Local energies for the spin-1/2 XXZ model on a square antiprism

The bonds ⟨ij⟩ are 1–2, 1–3, 1–7, 1–8, 2–3, 2–4, 2–8, 3–4, 3–5, 4–5, 4–6, 5–6, 5–7, 6–7, 6–8, 7–8. H = Σ J [Δ SᵢᶻSⱼᶻ − SᵢˣSⱼˣ − SᵢʸSⱼʸ], in the sector whose total Sᶻ is N below its maximum. Enclose the lowest eigenvalue E₀ for
  (a) N = 4; J = 4; Δ = 1/2
  (b) N = 4; J = 4; Δ = 4

Bounds are rounded outwards (lower ones down, upper ones up). Percentages come from the rounded numbers as printed.

(a) No off-diagonal element is positive, so by Perron–Frobenius some ground state is nonnegative and has every symmetry. Up to the site permutations (1 2 3 4 5 6 7 8) and (1 3)(4 8)(5 7), and flipping all spins, the amplitudes (with their weights) are ψ₁ on ↓↓↓↓↑↑↑↑ (8), ψ₂ on ↓↓↓↑↓↑↑↑ (16), ψ₃ on ↓↓↓↑↑↓↑↑ (16), ψ₄ on ↓↓↑↓↑↓↑↑ (16), ψ₅ on ↓↓↑↓↑↑↓↑ (8), ψ₆ on ↓↓↑↑↓↓↑↑ (4), ψ₇ on ↓↑↓↑↓↑↓↑ (2). The weight w counts the configurations that share an amplitude. H is symmetric for the squared norm Σ wψ², and ⟨H⟩ = Σ wψ(Hψ)/Σ wψ². On the amplitudes, H acts as
  (Hψ)₁ = 2ψ₁ − 4ψ₂ − 8ψ₃
  (Hψ)₂ = −2ψ₁ − 4ψ₂ − 4ψ₃ − 4ψ₄ − 2ψ₅
  (Hψ)₃ = −4ψ₁ − 4ψ₂ − 2ψ₃ − 4ψ₄ − 4ψ₅ − 4ψ₆
  (Hψ)₄ = −4ψ₂ − 4ψ₃ − 6ψ₄ − 4ψ₅ − 2ψ₆ − 2ψ₇
  (Hψ)₅ = −4ψ₂ − 8ψ₃ − 8ψ₄ − 2ψ₅
  (Hψ)₆ = −16ψ₃ − 8ψ₄ − 4ψ₆
  (Hψ)₇ = −16ψ₄
The row sums are −10, −16, −22, −22, −22, −28, −16, so E₀ ≥ −28 (Gershgorin).

For any positive ψ, the lowest level is a weighted average of the entry-by-entry ratios Hψ/ψ, as the overlap of ψ with that nonnegative ground state shows. So the least ratio is a lower bound (Barta), while ⟨H⟩ is an upper bound. ψ = (2, 3, 4, 4, 4, 6, 3) gives Hψ = (−40, −56, −84, −86, −84, −120, −64), with ratios of about −20, −18.67, −21, −21.5, −21, −20, −21.33. The least gives E₀ ≥ −43/2 = −21.5, and ⟨H⟩ = (−640 − 2688 − 5376 − 5504 − 2688 − 2880 − 384)/(32 + 144 + 256 + 256 + 128 + 144 + 18) = −3360/163 ≤ −20.6134.

ψ = (5, 6, 9, 9, 9, 13, 7) gives Hψ = (−86, −124, −186, −190, −186, −268, −144), with ratios of about −17.2, −20.67, −20.67, −21.11, −20.67, −20.62, −20.57. The least gives E₀ ≥ −190/9 ≥ −21.1112, and ⟨H⟩ = (−3440 − 11904 − 26784 − 27360 − 13392 − 13936 − 2016)/(200 + 576 + 1296 + 1296 + 648 + 676 + 98) ≤ −20.6329.

ψ = (22, 31, 46, 48, 47, 67, 38) gives Hψ = (−448, −638, −952, −994, −970, −1388, −768), with ratios of about −20.36, −20.58, −20.70, −20.71, −20.64, −20.72, −20.21. The least gives E₀ ≥ −1388/67 ≥ −20.7165, and ⟨H⟩ = (−78848 − 316448 − 700672 − 763392 − 364720 − 371984 − 58368)/(3872 + 15376 + 33856 + 36864 + 17672 + 17956 + 2888) ≤ −20.6596.

Hence −20.7165 ≤ E₀ ≤ −20.6596, a gap of 0.34% of the trial energy's depth below the best unsymmetrized configuration (at −4). Numerically (uncertified) E₀ ≈ −20.6601, so the lower bound has over 99% of the slack.

(b) Now
  (Hψ)₁ = 16ψ₁ − 4ψ₂ − 8ψ₃
  (Hψ)₂ = −2ψ₁ − 4ψ₂ − 4ψ₃ − 4ψ₄ − 2ψ₅
  (Hψ)₃ = −4ψ₁ − 4ψ₂ − 16ψ₃ − 4ψ₄ − 4ψ₅ − 4ψ₆
  (Hψ)₄ = −4ψ₂ − 4ψ₃ − 20ψ₄ − 4ψ₅ − 2ψ₆ − 2ψ₇
  (Hψ)₅ = −4ψ₂ − 8ψ₃ − 8ψ₄ − 16ψ₅
  (Hψ)₆ = −16ψ₃ − 8ψ₄ − 32ψ₆
  (Hψ)₇ = −16ψ₄
The row sums are 4, −16, −36, −36, −36, −56, −16, so E₀ ≥ −56.

ψ = (1, 1, 2, 2, 2, 6, 1) gives Hψ = (−4, −26, −80, −74, −68, −240, −32), with ratios −4, −26, −40, −37, −34, −40, −32. The least gives E₀ ≥ −40, and ⟨H⟩ = (−32 − 416 − 2560 − 2368 − 1088 − 5760 − 64)/(8 + 16 + 64 + 64 + 32 + 144 + 2) = −2048/55 ≤ −37.2363.

ψ = (1, 2, 5, 5, 4, 17, 3) gives Hψ = (−32, −58, −196, −184, −152, −664, −80), with ratios of about −32, −29, −39.2, −36.8, −38, −39.06, −26.67. The least gives E₀ ≥ −196/5 = −39.2, and ⟨H⟩ = (−256 − 1856 − 15680 − 14720 − 4864 − 45152 − 480)/(8 + 64 + 400 + 400 + 128 + 1156 + 18) ≤ −38.1821.

ψ = (4, 6, 22, 19, 16, 78, 8) gives Hψ = (−136, −228, −844, −728, −608, −3000, −304), with ratios of about −34, −38, −38.36, −38.32, −38, −38.46, −38. The least gives E₀ ≥ −500/13 ≥ −38.4616, and ⟨H⟩ = (−4352 − 21888 − 297088 − 221312 − 77824 − 936000 − 4864)/(128 + 576 + 7744 + 5776 + 2048 + 24336 + 128) ≤ −38.3770.

Hence −38.4616 ≤ E₀ ≤ −38.3770, a gap of 1.3% of the trial energy's depth below the best unsymmetrized configuration (at −32). Numerically E₀ ≈ −38.3793, so the lower bound has 97% of the slack.